A moment bootstrap for the spinless t–V model on the square lattice with diagonal bonds at n = 3/8

Spinless fermions move on an infinite two-dimensional lattice. The bond vectors, in the lattice basis, are of two types:
  α (sides): (1,0), (0,1), with t = 1, V = −1
  β (diagonals): (1,1), (1,−1), with t = 0.5, V = −0.5
Each site has eight bonds.

  H = Σ_bonds [−t T_ij + V n_i n_j],

with T_ij = c†_i c_j + h.c. and n_i = c†_i c_i. There are n = 3/8 fermions per site, and e is the ground-state energy per site. Which families of operators raise the lower bound on e most?

Bounds on e are rounded outwards (lower ones down, upper ones up), and a tiny safety margin can shift even round values. Gaps and percentages come from the rounded bounds.

For any operators O_a, the matrix ⟨O_a† O_b⟩ is positive semidefinite. The expectation values (moments) of a ground state averaged over the symmetries of H obey this. So the least energy of all symmetric moments that do, and that have the given density, is a lower bound, which a sum of squares certifies. Sites are named by position, so 10 is the site at (1,0). The equation of motion
  [c(11), H] = −0.5 [c(00) + c(02) + c(20) + c(22)] − [c(01) + c(10) + c(12) + c(21)] − 0.5 [n(00) + n(02) + n(20) + n(22)] c(11) − [n(01) + n(10) + n(12) + n(21)] c(11)
suggests which O to try.

Positive density matrices on single bonds, kept throughout, give e ≥ −2.2501. At that optimum the amplitudes g = ⟨c†_i c_j⟩ around a site have Σg² = 8 × 0.375² ≈ 1.125, above Pauli's limit ⟨n⟩(1 − ⟨n⟩) = 0.375 × 0.625 ≈ 0.234. Operators are taken from windows: those of radius 0 to 2, counted in bonds, around the sites 00 01 02 10 11 12 hold 6, 20 and 42 sites. Taking as O every c_i and c†_i in the largest window gives −1.6028. With windows of radius 0, 1 and 2 this bound is −1.7089, −1.6186 and −1.6028.

Upper bounds come from trial states. Uncorrelated sites, filled at random, have energy −27/64. A Hartree–Fock state with about equal densities on all sites gives e ≤ −1.2694. Separate strips holding 17/20 of the bonds, in matrix-product states of bond dimension 50, give e ≤ −1.2065. A gap is the distance from a lower bound to −1.2694, relative to the energy −27/64 + 1.2694 ≈ 0.8475 gained over the uncorrelated sites.

Each round now tries every remaining family and keeps the best. One-site operators fill the window of radius 2, and the others that of radius 1, which has 55 bonds. Here a pair i, j is a bond; a triple i, j, k is any three connected sites; l is two bonds from i; ñ_i = n_i − ½. Adjoints are included. The 7-site ρ is the density matrix of the sites 01 02 10 11 12 20 21. A ground state also has ⟨[H, O]⟩ = 0, which is tried for number-conserving O of low degree whose equation needs no new moments. Trials above a size limit were skipped. Each entry is the rise of the rounded lower bound, in percent of the distance 0.3334 from −1.6028 to the upper bound, and 0 stands for anything under 0.05.
family | new moments at first | round 1 | round 2 | round 3
{n_i, c†_i c_j} | 213 | 64.0 | 1.2 | 1.0
c_i c_j | 72 | 0 | 0 | 0
ñ_i c_j | 339 | 67.3 | kept | kept
ñ_i ñ_j | 70 | 0 | 0 | 0
c_i c_j c_k | 1070 | 0 | 0 | not tried
c_i c_l | 153 | 0 | 0 | 0
ñ_i c_l | 653 | 0 | not tried | not tried
7-site ρ | 464 | 52.3 | 2.6 | kept
⟨[H, O]⟩ = 0 | 0 | no equations | no equations | 0
Most of what {n_i, c†_i c_j} offered in round 1 is also supplied by ñ_i c_j. Most of what 7-site ρ offered in round 1 is also supplied by ñ_i c_j.

In the ladder each row adds to those above it. The last columns are some uncertified means at one optimum. Sums and limits use their unrounded values.
added | moments | largest matrix | seconds for this solve alone | lower bound | gap | T_ij on α | n_i n_j on α | T_ij on β | n_i n_j on β | Σg² | Pauli's limit
bonds only | 5 | 2 | <0.1 | −2.2501 | 116% | 0.750 | 0.000 | 0.750 | 0.000 | 1.125 | 0.234
c_i | 29 | 42 | <0.1 | −1.6028 | 39% | 0.394 | 0.178 | 0.167 | 0.292 | 0.183 | 0.234
ñ_i c_j | 368 | 152 | 2 | −1.3783 | 13% | 0.297 | 0.194 | 0.186 | 0.209 | 0.123 | 0.234
7-site ρ | 772 | 152 | 3 | −1.3697 | 12% | 0.297 | 0.193 | 0.184 | 0.207 | 0.122 | 0.234
{n_i, c†_i c_j} | 949 | 153 | 4 | −1.3663 | 11% | 0.297 | 0.192 | 0.184 | 0.204 | 0.122 | 0.234

From the bound −1.3663 after round 3, leaving out c_i costs 0.0221; ñ_i c_j costs 0.0185; 7-site ρ costs 0.0079; {n_i, c†_i c_j} costs 0.0034.

The gap 0.0969 of the best bound splits among the terms of H by the difference of their uncertified means:
term | coefficient per site | mean in the bound | in the best trial state | part of the gap
T_ij on α bonds | −2 | 0.29692 | 0.38351 | −0.1732
n_i n_j on α bonds | −2 | 0.19223 | 0.10385 | 0.1768
T_ij on β bonds | −1 | 0.18428 | 0.16049 | 0.0238
n_i n_j on β bonds | −1 | 0.20370 | 0.13419 | 0.0695

Result: −1.3663 ≤ e ≤ −1.2694, a gap of 11%.